Band bottom of a hexagonal array of antidots with plane group p3

A particle in the infinite continuum has H = −∇²/(4π²) + V. The cell is spanned by two unit vectors 120° apart. With centres in fractional coordinates, V = 2.5 in discs of radius 0.08 centred at (0.45, 0.05), (0.6, 0.55) and (0.95, 0.4); V = 2.5 in a disc of radius 0.16 centred at (1/3, 2/3); and V = 0 elsewhere. Bound its least energy E₀.

Bounds are rounded outwards (lower ones down, upper ones up), and each term in a sum's upper bound is rounded up. Percentage widths come from the printed numbers.

The discs fill f = 3×π×0.08²/(√3/2) ≈ 0.06965 and π×0.16²/(√3/2) ≈ 0.092867 of the cell. So ⟨V⟩ ≈ 0.40629, its variance is σ² ≈ 0.8507, and 0 ≤ E₀ ≤ 0.407. Wave vectors are listed in the reciprocal basis, so exp(2πi G·r) is periodic for integers G = (h, j), and |G|² = (4/3)[h² + hj + j²]. The ground state is periodic, and every wave but the constant has kinetic energy t = |G|² ≥ 4/3. Temple's bound is ⟨V⟩ − σ²/(4/3 − ⟨V⟩) ≥ −0.512, no better than min V. Capping all those t at 4/3 lowers H to 4/3 + V minus 4/3 times the projector on the constant. So E is a lower bound if 4/3 + V − E is positive, with harmonic mean at least 4/3. At E = 0.146 that mean is 1/(0.06965/(4/3 + 2.354) + 0.092867/(4/3 + 2.354) + 0.837483/(4/3 − 0.146)) ≈ 1.3344.

The Fourier coefficients are V(G) = Σ V f F S, where F = 2J₁(x)/x at x = 2π|G| × radius, and S is the mean of exp(−2πi G·r) over the centres. Let w sum |V(G)|² over a set of equivalent G, so that by Parseval the w total σ². Off the constant, H ≥ t, so by the Schur complement any E below 4/3 with Σ w/(t − E) ≤ ⟨V⟩ − E is a lower bound. Try E = 0.141, with F and w calculated from unrounded values:

G | count | t | x | F | S | w | w/(t − 0.141) ≤
(1, 0) | 6 | 4/3 | 0.58, 1.16 | 0.958, 0.841 | −0.270 + 0.196i, −0.5 − 0.866i | 0.23355 | 0.1959
(1, 1) | 6 | 4 | 1.01, 2.01 | 0.879, 0.573 | −0.333 − 0.539i, 1 | 0.08123 | 0.0211
(2, 0) | 6 | 16/3 | 1.16, 2.32 | 0.841, 0.462 | 0.642 + 0.075i, −0.5 + 0.866i | 0.07443 | 0.0144
(1, 2) | 6 | 28/3 | 1.54, 3.07 | 0.733, 0.203 | −0.420 + 0.753i, −0.5 + 0.866i | 0.1483 | 0.0162
(2, 1) | 6 | 28/3 | 1.54, 3.07 | 0.733, 0.203 | 0.214 + 0.119i, −0.5 − 0.866i | 0.00402 | 0.0005
(3, 0) | 6 | 12 | 1.74, 3.48 | 0.666, 0.083 | 0.103 + 0.317i, 1 | 0.0140 | 0.0012
(2, 2) | 6 | 16 | 2.01, 4.02 | 0.573, −0.037 | 0.127, 1 | 0.000103 | 0.0001
(1, 3) | 6 | 52/3 | 2.09, 4.19 | 0.544, −0.064 | −0.074 − 0.407i, −0.5 − 0.866i | 0.00397 | 0.0003
(3, 1) | 6 | 52/3 | 2.09, 4.19 | 0.544, −0.064 | −0.466 − 0.799i, −0.5 + 0.866i | 0.05506 | 0.0033

The remaining 0.236, or 28% of σ², has t ≥ 64/3 and adds at most 0.0112. The total, 0.2642, is under ⟨V⟩ − E ≥ 0.2652, so E₀ ≥ 0.141, which is worse than 0.146.

Now keep all waves below t = Λ, and write [g] for a function's matrix in them. Schur's bound subtracts ([V²] − [V]²)/(Λ − E) from [V]. Capping the kinetic energy at Λ replaces [V] by [1/(Λ + V − E)]⁻¹ − Λ + E, since a positive g is at least [1/g]⁻¹. Either way, E is a lower bound if t plus that matrix has no eigenvalue below E.

waves | Λ | Ritz (upper) | Schur | capped | width/(⟨V⟩ − E₀) | time
1 | 4/3 | 0.41 | −0.17 | 0.14 | 180% | 4 ms
7 | 4 | 0.286 | 0.181 | 0.216 | 47% | 7 ms
19 | 28/3 | 0.270 | 0.240 | 0.244 | 17% | 7 ms
73 | 28 | 0.2574 | 0.2541 | 0.2542 | 2.1% | 29 ms
199 | 76 | 0.25658 | 0.25575 | 0.25576 | 0.55% | 0.2 s
595 | 676/3 | 0.25635 | 0.25618 | 0.25618 | 0.11% | 2.7 s

So 0.25618 ≤ E₀ ≤ 0.25635. From 73 waves on, the width falls about as Λ^−1.4. The Ritz state has kinetic energy 0.095, and 4.1% and 2.3% of its weight in the two sets of discs, which fill 7.0% and 9.3%.

Second-order perturbation theory has Σw/t ≈ 0.1752 + 0.0203 + 0.0140 + 0.0159 + 0.0004 + 0.0012 + 6×10⁻⁶ + 0.0002 + 0.0032, plus at most 0.0111. Its energy, in [0.164, 0.176], is provably too low.

At other strengths:

V scaled by | ⟨V⟩ | capped, one wave | E₀ from 199 waves
−1 | −0.406 | −1.523 | [−0.8011, −0.7987]
0.25 | 0.102 | 0.071 | [0.0886, 0.0887]
1 | 0.406 | 0.146 | [0.25576, 0.25658]
4 | 1.625 | 0.194 | [0.4849, 0.4895]